Building the Kantorovich potential of four electrons on 12 sites of a face-centred cubic lattice

A finite lattice model has four electrons, at most one per site. With coordinates in units of 1/√2, the sites are A (3,0,0), B (2,1,0), C (4,1,0), D (3,2,0), E (0,0,1), F (2,0,1), G (4,0,1), H (1,1,1), J (3,1,1), K (2,2,1), L (3,2,2), M (3,1,3). The Coulomb pair energy 60/r is rounded to w = 60, 42, 35, 30, 27, 23, 21, 20 at squared distances r² = 1, 2, 3, 4, 5, 7, 8, 9. The mean occupations are ρ = A 0.4, B 0.4, C 0.3, D 0.4, E 0.1, F 0.4, G 0.3, H 0.3, J 0.5, K 0.4, L 0.3, M 0.2. A plan is a mixture of configurations (lists of occupied sites) with these means, and V is the least mean repulsion of any plan. No quantum state with these occupations has less.

The pair energies are
   B  C  D  E  F  G  H  J  K  L  M
A 60 60 42 27 60 60 35 60 35 30 27
B    42 60 35 60 35 60 60 60 35 27
C       60 20 35 60 27 60 35 35 27
D          23 35 35 35 60 60 42 27
E             42 21 60 27 30 23 23
F                42 60 60 42 35 35
G                   27 60 30 35 35
H                      42 60 35 30
J                         60 60 42
K                            60 35
L                               60

Given any potential u on the sites, call a configuration's repulsion minus its sum of u its net energy. If c is the lowest of the 495 net energies, averaging gives V ≥ c + Σ u_i ρ_i. Start from the Hartree potential Σ_{j≠i} w_ij ρ_j, rounded: u = A 172, B 187, C 167, D 168, E 118, F 172, G 157, H 160, J 198, K 174, L 157, M 129. The lowest is BCFL, with c = 242 − 187 − 167 − 172 − 157 = −441, so V ≥ −441 + 678.1 = 237.1.

If every lowest configuration has at most k electrons in a set S, but ρ(S) > k, raising u on S by δ gains δ(ρ(S) − k), until a fuller configuration ties. Each step scans many sets for an S with a large gain. It lists the configurations that are lowest, then one that ties with them soonest and its present net energy.
1. S = J has ρ = 0.5 but gets none from BCFL. BCEJ has 1 there, at 244 − 187 − 167 − 118 − 198 = −426, so δ = 15. Now u = (172, 187, 167, 168, 118, 172, 157, 160, 213, 174, 157, 129), c = −441, V ≥ 244.6.
2. S = ABDFGKM has ρ = 2.5 but gets at most 2 from BCEJ, BCFL, CHJM. DFGK has 4 there, at 244 − 168 − 172 − 157 − 174 = −427, so δ = 14/2 = 7. Now u = (179, 194, 167, 175, 118, 179, 164, 160, 213, 181, 157, 136), c = −455, V ≥ 248.1.
3. S = ABGJ has ρ = 1.6 but gets 1 from BCFL, DFGK. ADHJ has 2 there, at 274 − 179 − 175 − 160 − 213 = −453, so δ = 2. Now u = (181, 196, 167, 175, 118, 179, 166, 160, 215, 181, 157, 136), c = −457, V ≥ 249.3.
4. S = CJK has ρ = 1.2 but gets 1 from ADHJ, BCFL, BEGJ, BGKM, DFGK, DGHJ. AEJK has 2 there, at 239 − 181 − 118 − 215 − 181 = −456, so δ = 1. Now u = (181, 196, 168, 175, 118, 179, 166, 160, 216, 182, 157, 136), c = −458, V ≥ 249.5.
5. S = AFGJLM has ρ = 2.1 but gets 2 from ADHJ, AEJK, BCFL, BCJM, BEGJ, BGKM, DFGK, DGHJ. AHJM has 3 there, at 236 − 181 − 160 − 216 − 136 = −457, so δ = 1. Now u = (182, 196, 168, 175, 118, 180, 167, 160, 217, 182, 158, 137), c = −460, V ≥ 249.6.

No set is short now, yet the lowest configurations still can't be mixed into ρ. Maximizing over all potentials at once, a linear program, gives u = (175, 198, 160, 178, 117, 179, 160, 161, 220, 187, 165, 137), c = −460 and V ≥ 249.7. Its lowest configurations do yield a plan, which attains that bound:
probability | configuration | repulsion | sum of u
0.3 | BCFL | 42 + 60 + 35 + 35 + 35 + 35 = 242 | 702
0.2 | ADHJ | 42 + 35 + 60 + 35 + 60 + 42 = 274 | 734
0.1 | AEJK | 27 + 60 + 35 + 27 + 30 + 60 = 239 | 699
0.1 | AJKM | 60 + 35 + 27 + 60 + 42 + 35 = 259 | 719
0.1 | BGKM | 35 + 60 + 27 + 30 + 35 + 35 = 222 | 682
0.1 | DFGK | 35 + 35 + 60 + 42 + 42 + 30 = 244 | 704
0.1 | DGHJ | 35 + 35 + 60 + 27 + 60 + 42 = 259 | 719
Hence V = 0.3·242 + 0.2·274 + 0.1·239 + 0.1·259 + 0.1·222 + 0.1·244 + 0.1·259 = 249.7, which is 89.08 below the mean field, Σ_{i<j} w_ij ρ_i ρ_j = 338.78. Relative to that 89.08, the gap was 14% initially, 5.7% after step 1, 0.45% after step 3, 0.22% after step 4 and 0.11% after step 5.